Electrons at fillings 2/11, 3/10 and 4/9 of a Landau level that is 75% n = 1 and 25% n = 0, with softened Coulomb repulsion

Spin-polarized electrons on the infinite plane are confined to a Landau level that is 75% n = 1 and 25% n = 0, with ν particles per flux quantum. Lengths are in magnetic lengths ℓ, and energies in e²/ℓ. The Coulomb law is softened over a length 1. The pair potential is v(r) = 1/√(r² + 1), with transform v̂(k) = 2π exp(−k)/k. The level's form factor is F = 1 − (3/8)x, with x = k². We bound ε, the least interaction energy per particle less the uniform mean field, in this projected model.

Bounds are rounded outwards: lower ones and their terms down, and upper ones (the trial states' energies) up. Gaps and percentages come from the printed numbers.

The guiding centres Rⱼ have a structure factor s = ⟨|Σⱼ exp(ik·Rⱼ)|²⟩/N ≥ 0, averaged over angles and without the mean density's peak. Write x = k² and [f] = ∫s f exp(−x/2) dx. A particle has on average aₘ = 2ν − 2(−1)ᵐ + [Lₘ] ≥ 0 partners of relative angular momentum m, with Laguerre's Lₘ(x). The statistics make aₘ = 0 for even m. With U = (1 − (3/8)x)² v̂/(4π), ε = ε₀ + [U]/2, where ε₀ = −½∫U exp(−x/2) dx = −0.25023, rounded down. Since s ≥ 0, any W ≤ U has [W] ≤ [U]. A certificate is a W whose moment the constraints bound from below. Interval arithmetic proves each inequality for all x > 0.

Those are the pair constraints. For three-fermion operators O, ⟨O†O + OO†⟩ ≥ 0 gives matrix conditions on the same unknowns. T2 is for a pair with odd m and a hole with angular momentum j about it, up to some m + j. Its diagonal is aₘ/4 + [ψ] ≥ 1, where ψ = 2(i!/(i + l)!) xˡ Lᵢ⁽ˡ⁾(x)² exp(−x/2), i = min(m, j) and l = |m − j|. T1 is for three particles, up to some total angular momentum, and starts with 3a₁ + a₃ ≥ 16 − 16/(3ν).

ν = 2/11.
W = 0.0968L₀ + 0.0585L₁ + 0.0353L₂ + 0.0176L₃ + 0.0069L₄ + 0.0022L₅ = 0.2173 − 0.2205x + 0.1515x²/2 − 0.0672x³/6 + 0.0179x⁴/24 − 0.0022x⁵/120 ≤ U

x | 0.5 | 1 | 1.4 | 2 | 4 | 5.4 | 7 | 10
U | 0.2302 | 0.0719 | 0.0292 | 0.0054 | 0.0085 | 0.0221 | 0.0354 | 0.0506
W | 0.1246 | 0.0621 | 0.0291 | 0.0010 | 0.0027 | 0.0219 | 0.0266 | 0.0123

So [W] = 0.1214 − 0.4346ν + 0.0585a₁ + 0.0176a₃ + 0.0022a₅, and ε ≥ −0.25023 + 0.02119 = −0.22904.

ν = 3/10. Use T2 for m = 1 and j = 2, with ψ = x(2 − x)² exp(−x/2). The optimum with pair constraints alone violates it, with a₁/4 + [ψ] = 0.909.
W = 0.0245L₀ + 0.015575L₁ + 0.0038L₂ − 0.0002L₄ + 0.0111ψ = 0.043675 − 0.022375x + 0.0026x²/2 + 0.0008x³/6 − 0.0002x⁴/24 + 0.0111ψ ≤ U

x | 0.5 | 1 | 2.2 | 4 | 6.6 | 12.4
U | 0.2302 | 0.0719 | 0.0023 | 0.0085 | 0.0324 | 0.0559
W | 0.0426 | 0.0295 | 0.0023 | 0.0054 | 0.0323 | 0.0535

So [W] = 0.03615 − 0.08735ν + 0.0128a₁ + 0.0111(a₁/4 + [ψ] − 1), and ε ≥ −0.25023 + 0.00497 = −0.24526.

ν = 4/9.
W = 0.0223L₀ + 0.0108L₁ + 0.0078L₂ + 0.0036L₃ − 0.0001L₄ = 0.0444 − 0.0368x + 0.018x²/2 − 0.0032x³/6 − 0.0001x⁴/24 ≤ U

x | 0.5 | 1 | 2.6 | 4 | 6.6 | 10 | 15
U | 0.2302 | 0.0719 | 0.00004 | 0.0085 | 0.0324 | 0.0506 | 0.0574
W | 0.0282 | 0.0161 | −4×10⁻⁶ | 0.0060 | 0.0323 | 0.0014 | −0.4935

So [W] ≥ 0.00613 + 0.0036(3a₁ + a₃ − 4), and ε ≥ −0.25023 + 0.00306 = −0.24717.

Upper bounds come from Hartree–Fock states. Uniform occupation gives νε₀, and each density wave adds its direct energy less its exchange.

State | ν = 2/11 | ν = 3/10 | ν = 4/9
uniform occupation | −0.0454 | −0.0750 | −0.1112
stripes | −0.1846 (period 5.7) | −0.2058 (period 5) | −0.2188 (period 4.8)
triangular Wigner crystal | −0.2141 | −0.2243 | −0.2258
triangular crystal of 2-particle bubbles | −0.1667 | −0.2089 | −0.2249
triangular crystal of 3-particle bubbles | – | −0.1799 | −0.2158

Optimized lower bounds follow, first from the pair constraints up to a given m, and last with one group of them left out.

Constraints | ν = 2/11 | ν = 3/10 | ν = 4/9 | Time
s ≥ 0 alone | −0.2503 | −0.2503 | −0.2503 | –
m ≤ 1 | −0.2499 | −0.2503 | −0.2503 | 0.03 s
m ≤ 3 | −0.2360 | −0.2466 | −0.2491 | 0.04 s
m ≤ 5 | −0.2289 | −0.2463 | −0.2485 | 0.05 s
m ≤ 7 | −0.2270 | −0.2460 | −0.2485 | 0.07 s
m ≤ 11 | −0.2267 | −0.2458 | −0.2481 | 0.08 s
m ≤ 15 | −0.2267 | −0.2457 | −0.2481 | 0.1 s
m ≤ 19 | −0.2266 | −0.2457 | −0.2481 | 0.1 s
pairs and T1 to 15 | −0.2266 | −0.2457 | −0.2454 | 0.2 s
pairs and T2 to 4 | −0.2266 | −0.2451 | −0.2481 | 0.1 s
pairs and T2 to 10 | −0.2265 | −0.2420 | −0.2445 | 0.4 s
pairs and T1 to 15 and T2 to 16 | −0.2260 | −0.2398 | −0.2431 | 1.4 s
m ≤ 19 without the statistics' zeros | −0.2267 | −0.2460 | −0.2490 | –
m ≤ 19 without aₘ ≥ 0 | −0.2471 | −0.2476 | −0.2481 | –

With gaps relative to the best trial state's gain over uniform occupation:
At ν = 2/11, −0.2260 ≤ ε ≤ −0.2141 (7.1%); T1 and T2 close 4.8% of the gap that pairs leave.
At ν = 3/10, −0.2398 ≤ ε ≤ −0.2243 (10%); T1 and T2 close 28% of the gap that pairs leave.
At ν = 4/9, −0.2431 ≤ ε ≤ −0.2258 (15%); T1 and T2 close 22% of the gap that pairs leave.

The first amplitudes at the relaxations' optima are uncertified, and 0 means under 0.0005.

m | 1 | 3 | 5 | 7
pseudopotential Vₘ | 0.371 | 0.275 | 0.219 | 0.187
ν = 2/11: aₘ with pair constraints | 0 | 0 | 0 | 0
with T1 and T2 | 0 | 0 | 0 | 0.58
in the best trial state | 0.01 | 0.09 | 0.46 | 1.09
ν = 3/10: aₘ with pair constraints | 0 | 0 | 3.73 | 2.56
with T1 and T2 | 0 | 0.93 | 2.18 | 1.00
in the best trial state | 0.17 | 1.05 | 1.92 | 1.68
ν = 4/9: aₘ with pair constraints | 0.47 | 1.55 | 4.70 | 1.13
with T1 and T2 | 0.49 | 2.54 | 2.17 | 1.24
in the best trial state | 0.83 | 2.31 | 2.05 | 1.29